A lower bound on the ²D energy of Cs⁴⁸⁺, starting from three moments of the distance between electrons

In Cs⁴⁸⁺, N = 7 electrons move around a fixed nucleus of charge Z = 55. In atomic units their nonrelativistic Hamiltonian is H = Σ h_i + Σ 1/r_ij, with h = −½∇² − Z/r and the second sum over the 21 pairs. We bound E, the lowest energy with total spin S = 1/2, orbital angular momentum L = 2 and even parity, in the continuum and not just in a basis set. H conserves those and the z components of S and L, so we fix them all. States and levels of H always mean those of this sector. Working is shown rounded, but the final bounds have been verified in interval arithmetic from the exact integrals. Bounds on E are rounded outwards, and the windows between them come from the printed numbers. Some other working uses unrounded values, so its last digits may not match, and a number printed as zero may only be small.

Shells and pairs
The levels of h are −Z²/2n², which is −1512.5 for the K shell (1s) and −378.125 for the L shell (2s and 2p). Call everything orthogonal to them external, or X. There h ≥ −Z²/18 = −168.1. The lowest occupation of the shells is K²L⁵, with a one-electron energy of −(13/8)Z² = −4915.625. Its only ²D term comes from the configuration 1s² 2s 2p⁴.

The mean of any function of r₁₂ in a pair state is a combination of the direct and exchange radial integrals F^k and G^k of its k-th Legendre component. For Z = 1 these are:
integral | r₁₂ | 1/r₁₂ | 1/r₁₂²
F⁰(1s,1s) | 35/16 | 5/8 | 2/3
F⁰(1s,2s) | 1007/162 | 17/81 | 0.09007
G⁰(1s,2s) | −896/19683 | 16/729 | 512/10935
F⁰(1s,2p) | 2549/486 | 59/243 | 0.08833
G¹(1s,2p) | −896/2187 | 112/2187 | 256/3645
F⁰(2s,2s) | 2167/256 | 77/512 | 4/105
F⁰(2s,2p) | 2001/256 | 83/512 | 17/420
G¹(2s,2p) | −837/256 | 45/512 | 3/56
F⁰(2p,2p) | 1815/256 | 93/512 | 11/210
F²(2p,2p) | −165/256 | 45/512 | 2/21

They scale as 1/Z, Z and Z². Here are the pair states at Z = 55, with the mean number of pairs that the ²D term has in each.
pair | number | integrals | ⟨r₁₂⟩ | ⟨1/r₁₂⟩ | ⟨1/r₁₂²⟩
1s² ¹S | 1 | F⁰ | 0.03977 | 34.38 | 2017
1s2s ¹S | 1/2 | F⁰ + G⁰ | 0.1122 | 12.75 | 414.1
1s2s ³S | 3/2 | F⁰ − G⁰ | 0.1138 | 10.34 | 130.8
1s2p ¹P° | 2 | F⁰ + (1/3)G¹ | 0.09288 | 14.29 | 338.0
1s2p ³P° | 6 | F⁰ − (1/3)G¹ | 0.09784 | 12.42 | 196.4
2s² ¹S | 0 | F⁰ | 0.1539 | 8.271 | 115.2
2s2p ¹P° | 1 | F⁰ + (1/3)G¹ | 0.1223 | 10.53 | 176.5
2s2p ³P° | 3 | F⁰ − (1/3)G¹ | 0.1619 | 7.305 | 68.42
2p² ¹S | 1/3 | F⁰ + (2/5)F² | 0.1242 | 11.92 | 273.7
2p² ³P | 3 | F⁰ − (1/5)F² | 0.1313 | 9.023 | 100.8
2p² ¹D | 8/3 | F⁰ + (1/25)F² | 0.1284 | 10.18 | 170.0
The pairs 2s² ¹S and 2p² ¹S have the same symmetry. The element between them, −G¹(2s,2p)/√3, is 0.03432 for r₁₂ and −2.791 for 1/r₁₂.

The upper bound
Summed over the pairs, the repulsion is 34.38 + (1/2)·12.75 + (3/2)·10.34 + 2·14.29 + 6·12.42 + 10.53 + 3·7.305 + (1/3)·11.92 + 3·9.023 + (8/3)·10.18 = 250.0, so the hydrogenic state has the energy −4665.7. With Z − q in place of Z in its orbitals, it has −(13/8)(Z² − q²) + 4.545(Z − q). That is least at q = 1.40, and gives E ≤ −4668.8. Hydrogenic orbitals with the separate charges 54.6 for 1s, 53.2 for 2s and 52 for 2p, made orthogonal in order of n, give E ≤ −4670.9.

A first lower bound
Bazley's inequality says that 1/r₁₂ ≥ Π(Π r₁₂ Π)⁻¹Π for any projector Π on pair states. For each pair we may choose Π according to where the other electrons are, since that commutes with everything that acts on the pair. Take Π to project on the KK, KL or LL pair states, whichever makes the number of K electrons 2. The resulting Hamiltonian conserves the occupation of the shells. With two K electrons, each pair within the K and L shells keeps a repulsion of 1/⟨r₁₂⟩. The exception is 2s² ¹S with 2p² ¹S, whose 2 × 2 matrix has to be inverted. That gives them 6.924 and 8.579, with −1.913 between them. All other pairs keep nothing.

In K²L⁵ the repulsion kept is 25.14 + (1/2)·8.913 + (3/2)·8.784 + 2·10.77 + 6·10.22 + 8.177 + 3·6.175 + (1/3)·8.579 + 3·7.619 + (8/3)·7.786 = 198.8, which gives an energy of −4716.8. In K²L⁴X, the K and L electrons must have spin 0 or 1. Of such terms, 1s² 2s² 2p² with 1s² 2p⁴ ³P keeps the least repulsion, 25.14 + 8.913 + 3·8.784 + 10.77 + 3·10.22 + 6.924 + 8.177 + 3·6.175 + 7.619 = 143.1 in 1s² 2s² 2p², likewise 154.3 in 1s² 2p⁴, and −1.1 between them. The lower eigenvalue of that matrix is 143.0. In the same way, each other occupation that occurs in the sector has a floor under its energy.
occupation | one-electron energy ≥ | lowest term | repulsion kept | floor
K²L⁴X | −4705.6 | 1s² 2s² 2p² with 1s² 2p⁴ ³P | 143.0 | −4562.6
K²L³X² | −4495.5 | 1s² 2s² 2p with 1s² 2p³ ²P° | 101.1 | −4394.3
KL⁶ | −3781.2 | – | 0 | −3781.2
KL⁵X | −3571.2 | – | 0 | −3571.2
KL⁴X² | −3361.1 | – | 0 | −3361.1
L⁶X | −2436.8 | – | 0 | −2436.8
L⁵X² | −2226.7 | – | 0 | −2226.7
Of the remaining occupations that symmetry doesn't rule out, K²L²X³ has the lowest floor, −4218.5.
Every floor is higher, so E ≥ −4716.9.

Spending the spare energy
The other occupations have energy to spare, and we can trade it for more repulsion in the lowest one. Write V = 1/r₁₂, W = Π(Π r₁₂ Π)⁻¹Π and Q = 1 − Π. Bazley's inequality loses Δ = ΠVΠ − W. For any operator Y, expanding (1 − r₁₂Y)†V(1 − r₁₂Y) ≥ 0 gives V ≥ Y + Y† − Y†r₁₂Y. With Y = (1 − τ)W + τVΠ, that is V ≥ ΠVΠ − (1 − τ)²Δ + τ(QVΠ + ΠVQ). The last term takes the pair out of Π, and we remove it by completing a square with any κ > 0:
V ≥ ΠVΠ − (1 − τ)²Δ − τ²σ²/κ − κQ, where σ² = ΠV²Π − (ΠVΠ)².
The best τ is Δκ/(Δκ + σ²), which recovers τΔ. In return, a pair that is outside Π now attracts with strength κ. We use this only where the other electrons' shells are those of K²L⁵ less a pair in Π, with its own κ and τ for KK, KL and LL pairs, and keep Bazley's inequality elsewhere.

For example, 1s2p ³P° has Δ = 12.42 − 1/0.09784 = 2.19 and σ² = 196.4 − 12.42² = 42.2. For small κ a class of pairs recovers about κΔ²/σ². Q can be divided as well. Let a pair with both electrons external pay κ′ in place of κ. If σ′² is the share of σ² that comes from such states, then σ²/κ becomes (σ² − σ′²)/κ + σ′²/κ′. Finding σ′² takes further exact integrals, beyond the three moments. Summed over the pairs:
pairs | Δ | σ² | σ′² | Δ²/σ²
KK | 9.23 | 835 | 580 | 0.10
KL | 24.5 | 683 | 253 | 0.88
LL | 17.5 | 387 | 223 | 0.79

Each other occupation pays for every pair whose removal leaves the same shells as removing a pair from K²L⁵. Its spare energy, the height of its floor above −4716.8, has to cover both that payment and the gain in the bound.
occupation | spare energy | payment
K²L⁴X | 154.2 | 2κ_KL + 4κ_LL
K²L³X² | 322.5 | κ′_LL
KL⁶ | 935.6 | 6κ_KK + 15κ_KL
KL⁵X | 1146 | κ_KK + 5κ_KL
KL⁴X² | 1356 | κ′_KL
L⁶X | 2280 | 6κ_KK
L⁵X² | 2490 | κ′_KK

The occupation with the least to spare for each payment is K²L⁴X. A unit of its spare energy buys at first 0.88/2 = 0.44 from KL pairs or 0.79/4 = 0.20 from LL pairs, if κ′ = κ. It pays nothing for KK pairs, so only the other occupations limit κ_KK. We optimize the prices in several forms, to two digits, and note which occupation has the least left over.
form | κ_KK | κ_KL | κ_LL | κ′_KK | κ′_KL | κ′_LL | least left over | gain
all equal | 22 | 22 | 22 | 22 | 22 | 22 | K²L⁴X | 21.3
only KK pairs | 150 | 0 | 0 | 150 | 0 | 0 | KL⁶ | 5.8
only KK and KL pairs | 39 | 45 | 0 | 39 | 45 | 0 | KL⁶ | 17.9
only KK and LL pairs | 150 | 0 | 34 | 150 | 0 | 34 | K²L⁴X | 16.3
κ′ = κ in each class | 76 | 30 | 17 | 76 | 30 | 17 | K²L⁴X | 24.5
all free | 75 | 30 | 15 | 2400 | 1300 | 290 | K²L³X² | 32.4

The proof
KK pairs: σ²/κ is 255/75 + 580/2400 = 3.65, so take τ = 0.72 ≈ 9.23/(9.23 + 3.65). The loss is 0.28²·9.23 + 0.72²·3.65 = 2.61.
KL pairs: σ²/κ is 429/30 + 253/1300 = 14.5, so take τ = 0.63 ≈ 24.5/(24.5 + 14.5). The loss is 0.37²·24.5 + 0.63²·14.5 = 9.11.
LL pairs: σ²/κ is 164/15 + 223/290 = 11.7, so take τ = 0.60 ≈ 17.5/(17.5 + 11.7). The loss is 0.40²·17.5 + 0.60²·11.7 = 7.01.
So K²L⁵ keeps a repulsion of 250.0 − 18.8 = 231.2, for an energy of −4684.4. After paying, the lowest other floors are −4394.3 − 290 = −4684.3 for K²L³X², −4562.6 − 2·30 − 4·15 = −4682.6 for K²L⁴X and −3781.2 − 6·75 − 15·30 = −4681.2 for KL⁶.

Result
−4684.4 ≤ E ≤ −4670.9. The window of 13.5 is 5.4% of the hydrogenic state's repulsion, where Bazley's inequality alone left 46.0.